Freezing one spin at a time: a lower bound for a C₁₄H₁₄ dianion with one hexagon in the Hubbard model

The neutral parent is C₁₄H₁₄, with the SMILES [CH2]c1cc([CH2])c(C=C)c(C(=C)C=C)c1. Its 14 carbons, numbered in that order, have one π orbital each, and the 14 bonds are 1–2–3–4–5, 6–7–8, 9–10–11, 12–13, 2–14, 4–6, 6–9, 9–14 and 10–12. The Hamiltonian is H = −t Σ hᵢⱼ + U Σ nᵢ↑nᵢ↓, where hᵢⱼ = Σσ (c†ᵢσ cⱼσ + h.c.) hops along a bond. Here t = 1 and U = 2, so energies are in units of t.

We bound E₀, the lowest energy of this finite lattice model with 16 π electrons, from below using only 14×14 matrices.

Bounds are rounded outwards (lower ones down, upper ones up), unless marked “about”. Gaps and percentages come from the printed numbers.

The Hückel levels are ±2.378, ±1.809, ±1.599, ±1.198, ±0.899, ±0.523 and 0 (twice), so 16 free electrons close a shell below a gap of 0.523. Minimizing the one-body part and the interaction separately gives about −12.81. From above, the best determinant found, which breaks spin symmetry with |n↑ − n↓| up to 0.51, gives −7.524 and a matrix-product state of bond dimension 200 gives E₀ ≤ −8.477, a correlation energy of 0.953.

Every multiplet has a state with eight electrons of each spin. Write H = H↑ + H↓, where H↑ has the up spins' one-body terms and half of the interaction. The down electrons don't move in H↑ (a Falicov–Kimball model), so its minimum is found by freezing them on eight atoms, raising those by 1, and filling the lowest eight levels. H↓ has the same minimum. There are 3,003 patterns, and all were bounded in interval arithmetic in 0.3 s. These are the lowest eight and the highest two. A bond is cut if just one of its ends holds a frozen electron.

frozen on | equivalent patterns | bonds cut | moving electrons there | energy ≥
{2, 4, 6, 7, 9, 10, 11, 12} | 1 | 8 | 3.20 | −4.7876
{2, 4, 7, 9, 10, 11, 12, 13} | 1 | 10 | 3.27 | −4.7870
{2, 4, 7, 9, 10, 11, 12, 14} | 1 | 9 | 3.24 | −4.7674
{2, 4, 7, 9, 10, 12, 13, 14} | 1 | 9 | 3.26 | −4.7541
{2, 4, 6, 7, 9, 10, 12, 13} | 1 | 8 | 3.25 | −4.7519
{2, 4, 7, 8, 9, 10, 11, 12} | 1 | 10 | 3.27 | −4.7518
{2, 4, 6, 7, 9, 10, 11, 13} | 1 | 9 | 3.28 | −4.7429
{2, 4, 6, 7, 9, 11, 12, 13} | 1 | 10 | 3.29 | −4.7358
{1, 3, 5, 6, 8, 9, 11, 14} | 1 | 10 | not unique | −3.7882
{1, 3, 5, 6, 7, 8, 11, 14} | 1 | 9 | not unique | −3.7713

With {2, 4, 6, 7, 9, 10, 11, 12} frozen, the filled levels are −1.720, −1.088, −1, −0.757, −0.506, 0 (twice) and 0.282, and the next is 1.269. Before rounding, the filled levels add up to the table's first energy, so E₀ ≥ 2×(−4.7876) = −9.5752. That closes 75% of the distance from −12.81 to the upper bound and leaves 115% of the correlation energy.

Nothing yet makes the frozen and the moving electrons share one density, as the two spins do at Sᶻ = 0 in any multiplet. Adding Σ wᵢ(nᵢ↑ − nᵢ↓) to H↑ and subtracting it from H↓ leaves H unchanged, and keeps the halves mirror images. A moving electron now pays wᵢ and a frozen one −wᵢ. The table gives densities per spin and atom for the pattern above, each rounded on its own, and tuned values of w, with w₁ = 0.

atom | frozen | moving | trial state | w
1 | 0 | 0.86 | 0.67 | 0
2 | 1 | 0.36 | 0.55 | −0.2
3 | 0 | 0.77 | 0.66 | −0.08
4 | 1 | 0.37 | 0.56 | −0.2
5 | 0 | 0.85 | 0.68 | −0.01
6 | 1 | 0.56 | 0.60 | −0.12
7 | 1 | 0.35 | 0.54 | −0.18
8 | 0 | 0.79 | 0.58 | −0.09
9 | 1 | 0.38 | 0.54 | −0.18
10 | 1 | 0.52 | 0.51 | −0.17
11 | 1 | 0.34 | 0.52 | −0.1
12 | 1 | 0.33 | 0.50 | −0.17
13 | 0 | 0.76 | 0.50 | −0.13
14 | 0 | 0.76 | 0.58 | −0.1

lowest patterns now | bonds cut | filled levels' sum ≥ | Σw over the pattern | energy ≥
{1, 5, 6, 7, 10, 11, 13, 14} | 10 | −5.1983 | −0.81 | −4.3883
{2, 3, 6, 8, 10, 11, 13, 14} | 10 | −5.3774 | −0.99 | −4.3874
{3, 4, 6, 8, 10, 11, 13, 14} | 10 | −5.3770 | −0.99 | −4.3870
{3, 6, 8, 10, 11, 12, 13, 14} | 9 | −5.3464 | −0.96 | −4.3864
{1, 5, 6, 10, 11, 12, 13, 14} | 8 | −5.1853 | −0.8 | −4.3853
{1, 4, 5, 6, 7, 10, 13, 14} | 10 | −5.2948 | −0.91 | −4.3848

So E₀ ≥ 2×(−4.3883) = −8.7766, and the gap shrinks by 73%, to 31% of the correlation energy. For other U and electron numbers N the same steps give:

U | N | a lowest pattern at w = 0 | bonds cut | E₀ ≥ | with tuned w | E₀ ≤ (determinant)
−4 | 16 | {1, 3, 5, 6, 8, 10, 13, 14} | 14 | −41.133 | −40.603 | −38.447
0.5 | 16 | {2, 4, 7, 9, 10, 11, 12, 13} | 10 | −14.862 | −14.561 | −14.467
4 | 16 | {2, 4, 6, 7, 9, 10, 11, 12} | 8 | −3.722 | −2.657 | −0.092
8 | 16 | {2, 4, 6, 7, 9, 10, 11, 12} | 8 | 6.135 | 7.307 | 10.498
16 | 16 | {2, 4, 6, 7, 9, 10, 11, 12} | 8 | 23.505 | 24.377 | 27.534
2 | 14 | {2, 3, 5, 7, 9, 11, 12} | 12 | −11.770 | −11.770 | −10.469
2 | 18 | {2, 3, 4, 6, 7, 9, 10, 12, 14} | 5 | −6.044 | −5.044 | −4.008